Casimir bounds for a Heisenberg magnet in a field on a graph of six sites and seven bonds

Site i has spin sᵢ and spin vector Sᵢ (ħ = 1). Enclose the lowest eigenvalue E₀ of
  H = S₁·S₂ + S₂·S₃ + S₃·S₄ + S₃·S₅ + S₃·S₆ + S₄·S₆ + S₅·S₆ − 2Σᵢ Sᵢᶻ, with all spins 1/2

Bounds are rounded outwards (lower ones down, upper ones up). Percentages come from the rounded numbers as printed.

Giving each term its own lowest eigenvalue, E₀ ≥ −45/4. Larger blocks can do better, and the addition of angular momenta solves some of them.

If the spins of two groups of sites add up to p ≥ q, the scalar product of their spin vectors is at least −q(p + 1). Two groups of sites whose spins add up to p and q have, at total spin S, a scalar product of at least [S(S+1) − p(p+1) − q(q+1)]/2. When a block's field μ equals one of its allowed values of S, S(S+1)/2 − μS is least there. Allowing single bonds to take shares of the field, write H as the sum of the left sides in
  −S₁ᶻ ≥ −1/2
  −S₄ᶻ ≥ −1/2
  S₁·S₂ − (S₁ + S₂)ᶻ ≥ (2 − 2·(3/4))/2 − 1 = −3/4
  S₂·S₃ − (S₂ + S₃)ᶻ ≥ −3/4
  S₃·S₄ ≥ −(1/2)·(3/2) = −3/4
  S₃·S₅ − (S₃ + S₅)ᶻ ≥ −3/4
  S₃·S₆ ≥ −3/4
  S₄·S₆ − (S₄ + S₆)ᶻ ≥ −3/4
  S₅·S₆ − (S₅ + S₆)ᶻ ≥ −3/4
The shared terms add up: −1 − 1 = −2 for S₁ᶻ, S₄ᶻ, S₂ᶻ, S₃ᶻ, S₅ᶻ, S₆ᶻ. So E₀ ≥ −25/4 = −6.25.

Allowing stars (a site with some of its neighbours), write H as the sum of the left sides in
  −S₁ᶻ ≥ −1/2
  S₁·S₂ − (S₁ + S₂)ᶻ ≥ −3/4
  (1/2)[S₃·S₆ − (S₃ + S₆)ᶻ] ≥ (1/2)[(2 − 2·(3/4))/2 − 1] = −3/8
  (1/2)[S₄·S₆ − (S₄ + S₆)ᶻ] ≥ −3/8
  (1/2)[S₅·S₆ − (S₅ + S₆)ᶻ] ≥ −3/8
  (1/3)[S₃·(S₂ + S₄) − (3/2)(S₂ + S₃ + S₄)ᶻ] ≥ (1/3)[(15/4 − 3/4 − 2)/2 − 9/4] = −7/12
  (1/3)[S₃·(S₂ + S₅) − (3/2)(S₂ + S₃ + S₅)ᶻ] ≥ −7/12
  (1/3)[S₃·(S₄ + S₅) − (3/2)(S₃ + S₄ + S₅)ᶻ] ≥ −7/12
  (1/3)S₃·(S₂ + S₄ + S₅ + S₆) ≥ −(1/3)·(1/2)·3 = −1/2
  (1/3)[S₆·(S₄ + S₅) − (3/2)(S₄ + S₅ + S₆)ᶻ] ≥ −7/12
  (1/6)S₆·(S₃ + S₄ + S₅) ≥ −(1/6)·(1/2)·(5/2) = −5/24
Here −1 − 1 = −2 for S₁ᶻ; −1 − (1/3)·(3/2) − (1/3)·(3/2) = −2 for S₂ᶻ; 1/2 + 1/3 + 1/6 = 1 for S₃·S₆, S₄·S₆, S₅·S₆; −1/2 − (1/3)·(3/2) − (1/3)·(3/2) − (1/3)·(3/2) = −2 for S₃ᶻ, S₄ᶻ, S₅ᶻ; −1/2 − 1/2 − 1/2 − (1/3)·(3/2) = −2 for S₆ᶻ; 1/3 + 1/3 + 1/3 = 1 for S₂·S₃, S₃·S₄, S₃·S₅. So E₀ ≥ −65/12 ≥ −5.4167.

Over all pairs of a group with total spin S, Σ Sᵢ·Sⱼ = [S(S+1) − Σ sᵢ(sᵢ+1)]/2. Allowing fully connected groups, write H as the sum of the left sides in
  −S₁ᶻ ≥ −1/2
  S₁·S₂ − (S₁ + S₂)ᶻ ≥ −3/4
  (1/3)[S₃·(S₂ + S₄) − (3/2)(S₂ + S₃ + S₄)ᶻ] ≥ −7/12
  (1/3)[S₃·(S₂ + S₅) − (3/2)(S₂ + S₃ + S₅)ᶻ] ≥ −7/12
  (1/3)S₃·(S₂ + S₄ + S₅ + S₆) ≥ −1/2
  (2/3)[S₆·(S₄ + S₅) − (3/2)(S₄ + S₅ + S₆)ᶻ] ≥ (2/3)[(15/4 − 3/4 − 2)/2 − 9/4] = −7/6
  (1/3)[S₃·S₄ + S₃·S₆ + S₄·S₆ − (3/2)(S₃ + S₄ + S₆)ᶻ] ≥ (1/3)[(15/4 − 3·(3/4))/2 − 9/4] = −1/2
  (1/3)[S₃·S₅ + S₃·S₆ + S₅·S₆ − (3/2)(S₃ + S₅ + S₆)ᶻ] ≥ −1/2
Here −1 − 1 = −2 for S₁ᶻ; −1 − (1/3)·(3/2) − (1/3)·(3/2) = −2 for S₂ᶻ; 1/3 + 1/3 + 1/3 = 1 for S₂·S₃, S₃·S₄, S₃·S₅, S₃·S₆; −(1/3)·(3/2) − (1/3)·(3/2) − (1/3)·(3/2) − (1/3)·(3/2) = −2 for S₃ᶻ; −(1/3)·(3/2) − (2/3)·(3/2) − (1/3)·(3/2) = −2 for S₄ᶻ, S₅ᶻ; 2/3 + 1/3 = 1 for S₄·S₆, S₅·S₆; −(2/3)·(3/2) − (1/3)·(3/2) − (1/3)·(3/2) = −2 for S₆ᶻ. So E₀ ≥ −61/12 ≥ −5.0834. Allowing bipartite blocks (two groups with every bond between them) gains nothing.

For an upper bound, take the state with
  S₂ + S₄ + S₅ + S₆ (spin 2) and S₃ coupled to spin 3/2 up, with scalar product −3/2 and ⟨S₂ᶻ⟩ = ⟨S₄ᶻ⟩ = ⟨S₅ᶻ⟩ = ⟨S₆ᶻ⟩ = 9/20, ⟨S₃ᶻ⟩ = −3/10
  S₁ᶻ = 1/2
In a group of sites at its largest spin p, Sᵢ acts as sᵢ/p times the group's spin, and an inner bond gives sᵢsⱼ. The moments follow from a rule: if spins p and q are coupled to total spin S with Sᶻ = S, the first has the mean z component [S(S+1) + p(p+1) − q(q+1)]/(2S + 2). A bond between separate factors of the state gives ⟨Sᵢᶻ⟩⟨Sⱼᶻ⟩. This gives ⟨H⟩ = (1/2)·(9/20) − 3/8 − 3/8 − 3/8 − 3/8 + 1/4 + 1/4 − 2·2 = −4.775.

Hence −5.0834 ≤ E₀ ≤ −4.775, a gap of 6.5% of the trial energy's depth below the spectrum's mean (at 0). Numerically (uncertified) E₀ ≈ −4.7931, so the lower bound has 94% of the slack.